The spin of seven strongly repelling electrons on an eight-dot piece of the triangular lattice

The dots, with one orbital each, lie on a triangular grid:

   1   2   3
 4   5   6   7
   8

The 13 nearest-neighbour bonds are 1–2–3, 4–5–6–7, 1–4, 1–5, 2–5, 2–6, 3–6, 3–7, 4–8 and 5–8. The Hamiltonian is H = −t Σ hᵢⱼ + U Σ nᵢ↑nᵢ↓, where hᵢⱼ = Σσ (c†ᵢσ cⱼσ + h.c.) hops along a bond. Here t = 1, so energies are in units of t.

This finite Hubbard model holds seven electrons, and E(S) is its lowest energy with total spin S. Which spin does the ground state have at large U, and from which U on can that be proved?

Each U that suffices for the proof is rounded up, as are bounds marked ≤. Ratios come from the printed numbers.

The one-electron levels are −3.516240, −2.024297, −0.480010, 0.280450, 0.687619, 1.281303, 1.842101 and 1.929072. The fully polarized state fills the lowest seven, for an energy of −1.9291 at any U. There is one hole, and the product of the matrix elements −t is negative around the loop through dots 1, 2 and 5, so Nagaoka's sign condition fails. Let T be the hopping, P project on states with no doubly occupied dot, and Q = 1 − P. At U = ∞ only PTP is left.

S | multiplets in P | in Q | lowest of T | lowest of PTP
1/2 | 112 | 2240 | −11.7606 | −2.9745
3/2 | 112 | 1232 | −10.5930 | −2.9094
5/2 | 48 | 168 | −7.2874 | −2.7344
7/2 | 8 | 0 | −1.9291 | −1.9291

The doublet wins at U = ∞, and since that state feels no repulsion, its energy E* ≈ −2.9745 is an upper bound at every U. For another spin, let γ be the height of PTP above E*, and κ the depth of T below E*, so that Q(H − E*)Q ≥ U − κ. With B = QTP, the Schur complement shows that this spin lies above E* once U > κ + ‖B(PTP − E*)⁻¹B†‖, and more crudely once U > κ + ‖B‖²/γ. For S = 3/2 the crude value is about 7.6185 + 23.05/0.0651. Keeping all of QHQ gives the exact U at which the spin passes E*. Each value is rounded up and verified (2.3 s in all), and covers every larger U. S = 7/2 has no states in Q, and stays above E*.

S | κ | γ | ‖B‖² | U that suffices: crude | with the resolvent | with all of QHQ
3/2 | 7.6185 | 0.0651 | 23.05 | 362 | 347 | 338
5/2 | 4.3129 | 0.2401 | 15.58 | 69.3 | 68.2 | 62.7

So the ground state is a doublet for every U ≥ 338. The crude test asks for 1.07 times that, and the resolvent for 1.03 times. The doublet's own energy is lower at finite U, and an upper bound found at one U holds for all smaller U. Using it in place of E* extends the proof a step at a time.

from U | E(1/2) ≤ | first other spin to reach it | proved down to U
338 | −3.0510 | 3/2 | 155
155 | −3.1412 | 3/2 | 94.5
94.5 | −3.2476 | 3/2 | 64.6
64.6 | −3.3731 | 3/2 | 46.9
46.9 | −3.5213 | 3/2 | 35.4
35.4 | −3.6948 | 3/2 | 27.4
27.4 | −3.8977 | 3/2 | 21.5
21.5 | −4.1377 | 3/2 | 17.1

Together these prove S = 1/2 for all U ≥ 17.1, where we stop. Uncertified values of E(S) − E*, for the spins that depend on U, are:

U | S = 1/2 | S = 3/2 | S = 5/2
10 | −2.312 | −1.931 | −1.088
20 | −1.245 | −0.993 | −0.479
50 | −0.514 | −0.370 | −0.059
100 | −0.258 | −0.154 | 0.089
200 | −0.129 | −0.045 | 0.164
500 | −0.052 | 0.021 | 0.210
1000 | −0.026 | 0.043 | 0.225

Other electron numbers N < 8 go the same way.

N | E* | other S | κ | γ | ‖B‖² | U with the resolvent | with all of QHQ
2 | −5.9508 (S = 0) | 1 | −0.4103 | 0.4103 | 0.00 | 0 | 0
3 | −7.0397 (S = 1/2) | 3/2 | −1.0192 | 1.0192 | 0.00 | 0 | 0
4 | −7.3521 (S = 0) | 1 | 2.1847 | 0.5038 | 16.78 | 29.8 | 23.8
4 | the same | 2 | −1.6120 | 1.6120 | 0.00 | 0 | 0
5 | −6.5385 (S = 1/2) | 3/2 | 2.7178 | 0.5667 | 16.79 | 28.9 | 23.2
5 | the same | 5/2 | −1.4860 | 1.4860 | 0.00 | 0 | 0
6 | −5.1223 (S = 0) | 1 | 6.1583 | 0.0593 | 25.17 | 410 | 402
6 | the same | 2 | 3.4464 | 0.5430 | 16.42 | 31.6 | 26
6 | the same | 3 | −1.3511 | 1.3511 | 0.00 | 0 | 0